Two electrons in an elliptic quantum dot

Two electrons in a trap with frequencies 1 and 2.5 have the relative Hamiltonian H = p² + ¼[x² + 6.25y²] + λ/r on ℝ², in oscillator units, with λ = 4. E₁ ≤ E₂ ≤ … are its singlet levels that are odd in x and odd in y.

Bounds, including ρ, are rounded outwards (lower ones down, upper ones up). Gaps come from the printed numbers.

At λ = 0, the levels (i + ½) + 2.5(j + ½), with i odd and j odd, begin with 5.25 at (1, 1), 7.25 at (3, 1), 9.25 at (5, 1), 10.25 at (1, 3) and 11.25 at (7, 1). The tangent 4/r ≥ 6/2.41 − 2r²/2.41³ takes 0.57153 off each squared trap frequency, leaving modes 0.65458 and 2.38295. So E₁ ≥ 7.045 from 2.48963 + 1.5 × 0.65458 + 1.5 × 2.38295 and E₂ ≥ 8.355 from 2.48963 + 3.5 × 0.65458 + 1.5 × 2.38295.

Trial functions are rᵏ sin lθ exp(−0.4r²), with θ the angle from the x axis and |l| ≤ k ≤ D. H sends rᵏ to (l² − k²)rᵏ⁻² + λrᵏ⁻¹ + (1.6k + 1.6)rᵏ + (0.9225 − 1.3125 cos²θ)rᵏ⁺², and between l = 2, 4 and 6, cos²θ has diagonal 1/2, 1/2, 1/2 and couplings 1/4 and 1/4.

Levels rise with λ, and if Eₙ₊₁ ≥ ρ, a state with mean η < ρ and variance σ² proves Eₙ ≥ η − σ²/(ρ − η). So start from E₅ ≥ 11.25, and raise λ while the Ritz value of E₄ (D = 28) stays under that.
λ | Ritz values just below η | η − σ²/(ρ − η) | from here on
2 | 6.34, 8.15, 10.04 | 11.1968 − (3.1×10⁻⁹)/(11.25 − 11.1968) | E₄ ≥ 11.196

At λ = 4, take ρ = 11.196. On the lowest three Ritz vectors, each negative eigenvalue μ of H − ρ against (H − ρ)² gives one of Lehmann's lower bounds ρ + 1/μ, from E₃ down. E₁'s gap is relative to its Coulomb shift 2.07.
D | functions | E₃ | E₂ | E₁ | σ² for E₁ | gap | time
4 | 4 | [7.70, 13.40] | [5.67, 10.42] | ≤ 7.514 | 0.84 | – | 6 ms
6 | 9 | [8.60, 12.34] | [7.25, 9.43] | ≤ 7.356 | 0.26 | – | 10 ms
8 | 16 | [9.01, 11.41] | [7.31, 9.13] | ≤ 7.323 | 0.056 | – | 10 ms
12 | 36 | [9.62, 10.86] | [8.971, 9.025] | [7.31675, 7.31716] | 0.0012 | 0.020% | 20 ms
16 | 64 | [10.758, 10.816] | [9.02063, 9.02105] | [7.3170868, 7.3170903] | 1.3×10⁻⁵ | 0.00017% | 40 ms
24 | 144 | [10.814042, 10.814060] | [9.021002592, 9.021002639] | [7.317089656, 7.317089657] | 6.7×10⁻¹⁰ | 4.8×10⁻⁸% | 90 ms
For E₁ alone, ρ = 8.355 would have served too. E₁'s trial state has weights 0.7164, 0.2396, 0.0389, 0.0046, 0.0005 in l = 2, 4, 6, 8, 10, and under 0.0001 in each other l.